A sum of squares for a multi-spin Ising model in a transverse field on an infinite decorated chain of four sites per cell

Each site has a spin ½ with Pauli matrices X, Y, Z, and a string is a product of these. H is the sum of h over all shifts of the site numbers by multiples of 4. Enclose the ground-state energy per cell, e₀, for
  (a) h = −4Z₁Z₂Z₃Z₆ − X₁ − 4X₂ − 2X₃ − 2X₄
  (b) h = −2Z₁Z₂Z₃Z₆ − 2X₁ − 5X₂ − 2X₃ − 3X₄
  (c) h = −Z₁Z₂Z₃Z₆ − 5X₁ − X₂ − 5X₃ − X₄

Bounds are rounded outwards (lower ones down, upper ones up). Unless stated otherwise, percentages come from the rounded numbers as printed.

(a) Giving each term its own lowest eigenvalue, e₀ ≥ −13. The aim is to write the energy as a constant plus squares A†A, whose means cannot be negative. H is unchanged by shifts. Average the ground state over them, and write ≃ between operators that then have equal means. In A†A, two strings with real coefficients leave a cross term only if they commute, and a relative factor i reverses that. Take
  A₁ = 12 − 5Z₁Z₂Z₃Z₆ − 2X₁ − 5X₂ − 4X₃
    A₁² = 214 − 120Z₁Z₂Z₃Z₆ − 48X₁ − 120X₂ − 96X₃ + 20X₁X₂ + 16X₁X₃ + 40X₂X₃
  A₂ = 2 + X₅ − 5X₆ + 2X₇ − 2iZ₁Z₂Z₃Y₆
    A₂†A₂ = 38 + 4X₅ − 20X₆ + 8X₇ − 10X₅X₆ + 4X₅X₇ − 20X₆X₇ − 20Z₁Z₂Z₃Z₆ ≃ 38 + 4X₁ − 20X₂ + 8X₃ − 10X₁X₂ + 4X₁X₃ − 20X₂X₃ − 20Z₁Z₂Z₃Z₆
Let W = A₁² + 2A₂†A₂, and compare it with the energy term by term:
operator | coefficient in W | in 40h
Z₁Z₂Z₃Z₆ | −120 + 2·(−20) = −160 | −160
X₁ | −48 + 2·4 = −40 | −40
X₂ | −120 + 2·(−20) = −160 | −160
X₃ | −96 + 2·8 = −80 | −80
X₄ | 0 | −80
X₁X₂ | 20 + 2·(−10) = 0 | 0
X₁X₃ | 16 + 2·4 = 24 | 0
X₂X₃ | 40 + 2·(−20) = 0 | 0
1 | 214 + 2·38 = 290 | 0
So 40h ≃ W − 290 − 80X₄ − 24X₁X₃. As ⟨W⟩ ≥ 0 and no string's mean exceeds 1 in size, e₀ ≥ (−290 − 80 − 24)/40 = −9.85.

For an upper bound, start from the state with X₁ = X₂ = X₃ = X₄ = 1, repeated every four sites. With c = cos θ and s = sin θ, U = exp(iθG/2) has U†PU = cP + i·sPG if P anticommutes with G. Apply U, with all its repeats, for
  G = Y₁Z₂Z₃Z₆, c₁ = 12/13, s₁ = 5/13
Only products of the fixed strings have nonzero means in the starting state, so ⟨Z₁Z₂Z₃Z₆⟩ = s₁ = 5/13, ⟨X₁⟩ = ⟨X₃⟩ = c₁ = 12/13, ⟨X₂⟩ = c₁² = 144/169, ⟨X₄⟩ = 1. This gives ⟨h⟩ = −4·(5/13) − 12/13 − 4·(144/169) − 2·(12/13) − 2 = −1642/169 ≤ −9.7159.

Hence −9.85 ≤ e₀ ≤ −9.7159, a gap of 1.4% of the trial energy's depth below the spectrum's mean (at 0). A ring of 12 sites gives −9.731 (uncertified). Of the unrounded lower bound's slack in that ring, in shares rounded to add up, the squares in turn hold 76%, 24%, and the leftover terms 0%.

(b) Term by term, e₀ ≥ −14. Average as before. Take
  A₁ = 9 − 2Z₁Z₂Z₃Z₆ − 2X₁ − 2X₃ − 5X₆
    A₁² = 118 − 36Z₁Z₂Z₃Z₆ − 36X₁ − 36X₃ − 90X₆ + 8X₁X₃ + 20X₁X₆ + 20X₃X₆ ≃ 118 − 36Z₁Z₂Z₃Z₆ − 36X₁ − 36X₃ − 90X₂ + 8X₁X₃ + 20X₁X₆ + 20X₃X₆
Let W = A₁²:
operator | in W | in 18h
Z₁Z₂Z₃Z₆ | −36 | −36
X₁ | −36 | −36
X₂ | −90 | −90
X₃ | −36 | −36
X₄ | 0 | −54
X₁X₃ | 8 | 0
X₁X₆ | 20 | 0
X₃X₆ | 20 | 0
1 | 118 | 0
So 18h ≃ W − 118 − 54X₄ − 8X₁X₃ − 20X₁X₆ − 20X₃X₆. Thus e₀ ≥ (−118 − 54 − 8 − 20 − 20)/18 = −110/9 ≥ −12.2223.

For an upper bound, start from the state with X₁ = X₂ = X₃ = X₄ = 1, repeated every four sites. Apply U, with all its repeats, for
  G = Z₁Z₂Y₃Z₆, c₁ = 40/41, s₁ = 9/41
Then ⟨Z₁Z₂Z₃Z₆⟩ = s₁ = 9/41, ⟨X₁⟩ = ⟨X₃⟩ = c₁ = 40/41, ⟨X₂⟩ = c₁² = 1600/1681, ⟨X₄⟩ = 1. This gives ⟨h⟩ = −2·(9/41) − 2·(40/41) − 5·(1600/1681) − 2·(40/41) − 3 ≤ −12.1005.

Hence −12.2223 ≤ e₀ ≤ −12.1005, a gap of 1.0% of the trial energy's depth below the spectrum's mean (at 0). A ring of 12 sites gives −12.143.

(c) Term by term, e₀ ≥ −13. Average as before. Take
  A₁ = 10 − Z₁Z₂Z₃Z₆ − 5X₁ − 5X₃
    A₁² = 151 − 20Z₁Z₂Z₃Z₆ − 100X₁ − 100X₃ + 50X₁X₃
Let W = A₁²:
operator | in W | in 20h
Z₁Z₂Z₃Z₆ | −20 | −20
X₁ | −100 | −100
X₂ | 0 | −20
X₃ | −100 | −100
X₄ | 0 | −20
X₁X₃ | 50 | 0
1 | 151 | 0
So 20h ≃ W − 151 − 20X₂ − 20X₄ − 50X₁X₃. Thus e₀ ≥ (−151 − 20 − 20 − 50)/20 = −12.05.

For an upper bound, take the state with X₁ = X₂ = X₃ = X₄ = 1, repeated every four sites. Only products of the fixed strings have nonzero means, so ⟨Z₁Z₂Z₃Z₆⟩ = 0. This gives ⟨h⟩ = −5 − 1 − 5 − 1 = −12.

Hence −12.05 ≤ e₀ ≤ −12, a gap of 0.42% of the trial energy's depth below the spectrum's mean (at 0). A ring of 12 sites gives −12.042.